An acceptor in a spherical valence band under uniaxial strain

The Luttinger parameters are γ₁ = 1 and γ₂ = γ₃ = 0.1. With spin-3/2 matrices J, in effective atomic units, H = 0.625p² − 0.1(p·J)² + 0.25J_z² − 1/r. Enclose E, the lowest level with F_z = L_z + J_z = 1/2 and odd parity, in the 3D continuum.

Bounds are rounded outwards (lower ones down, upper ones up). Gaps and percentages come from the printed numbers.

The bands' inverse masses are 0.8 and 1.2. At p = 0 the states J_z = 3/2, 1/2, −1/2, −3/2 have energies 0.5625, 0.0625, 0.0625 and 0.5625, so the lowest edge is E₀ = 0.0625. The kinetic energy is ½p·Gp for a 12×12 matrix G, whose symmetric choice has eigenvalues 0.6 (×4), 1.1 (×6) and 1.5 (×2). The momenta commute, so 0.2iε_abc J_c can be added to G_ab for free, which makes them 0.8 (×10) and 2 (×2).

The kinetic energy is at least 0.4p², and the sector's lowest Coulomb level has n = 2, so E ≥ −1/(2·0.8·2²) + 0.0625 ≥ −0.0938. From above, the trial function r e^(−λr) with nℓ, m, spin = 2p, 1, −1/2 has ⟨H⟩ = 0.48λ² − 0.5λ + 0.0625, and λ = 0.52 gives E ≤ −0.0677.

To prove E ≥ ε, show that H − ε has no negative eigenvalue. For a share t of the kinetic energy, write H − ε = [t(p² + λ²)/2 − 1/r] + W. The bracket is diagonal in the Sturmians, which are Coulomb functions with the common exponent λ and ⟨1/r⟩ = 1. Its entries are tλn − 1, with n = radial nodes + ℓ + 1, so only the first few are negative. W is a sum of squares ‖Xψ‖². Projecting each Xψ on a few Sturmians can only lower it, and leaves a finite matrix (Bazley–Fox).

Now every square is projected on n ≤ N + 1 and ℓ ≤ max ℓ + 1. The upper bound is Rayleigh–Ritz's on n ≤ N, with its own λ, and both are checked in interval arithmetic.
N | max ℓ | functions | λ | t | lower | upper | gap/binding | seconds, given λ
2 | 1 | 3 | 0.6 | 0.75 | −0.0742 | −0.0681 | 0.046 | 0.04
3 | 2 | 6 | 0.6 | 0.74 | −0.07128 | −0.0689 | 0.018 | 0.04
4 | 3 | 13 | 0.8 | 0.41 | −0.07064 | −0.07012 | 0.0039 | 0.04
6 | 5 | 31 | 1 | 0.26 | −0.070397 | −0.0703451 | 3.9e-4 | 0.05
8 | 6 | 53 | 1 | 0.26 | −0.0703647 | −0.0703536 | 8.4e-5 | 0.06
11 | 7 | 102 | 1.2 | 0.18 | −0.0703568 | −0.07035488 | 1.4e-5 | 0.07
15 | 8 | 162 | 1.5 | 0.11 | −0.07035531 | −0.070354996 | 2.4e-6 | 0.1
21 | 9 | 300 | 1.5 | 0.11 | −0.070355037 | −0.070355006 | 2.3e-7 | 0.2
The binding energy obeys 0.132855006 ≤ E₀ − E ≤ 0.132855037, and relative gaps use its lower end. The earlier lower bound falls short of the best upper one by 18% (heaviest mass).

At N = 11 and ε = −0.0703568, W = ½p·(G − 0.18)p + diag(0.5032568, 0.0032568, 0.0032568, 0.5032568).

Keeping only the lowest angular momenta, at N = 11 and the same λ, with t searched afresh:
max ℓ | its weight in ψ at N = 21 (uncertified) | lower | upper
1 | 0.99586 | −0.0747 | −0.0690
3 | 0.00413 | −0.0703623 | −0.0703518
5 | 7.6e-6 | −0.0703568 | −0.07035488

The best Ritz function's moments (uncertified), with the first trial's in brackets, are ⟨1/r⟩ ≈ 0.269 (0.260), ⟨r⟩ ≈ 4.67 (4.81), ⟨p²⟩ ≈ 0.291 (0.270), ⟨J_z⟩ ≈ −0.496 (−0.500) and ⟨J_z²⟩ ≈ 0.256 (0.250).

Varying the coefficient of J_z²:
coefficient of J_z² | E₀ | binding at least | at most
0 | 0 | 0.15119 | 0.15121
0.125 | 0.03125 | 0.13423 | 0.13424
0.25 | 0.0625 | 0.13285 | 0.13286
0.5 | 0.125 | 0.13197 | 0.13199
1 | 0.25 | 0.13144 | 0.13146

The sector's lowest level of H + gJ_z² is concave in g, and its slope is the mean ⟨J_z²⟩. So the chords between lower bounds at ±g and E ≤ −0.070355006 enclose that mean.
g | lower at g | lower at −g | mean ≥ | ≤
0.07 | −0.052493419 | −0.088436570 | 0.2551 | 0.2584
0.007 | −0.068561558 | −0.072150584 | 0.25620 | 0.25652
0.0008 | −0.070149967 | −0.070560135 | 0.25629 | 0.25642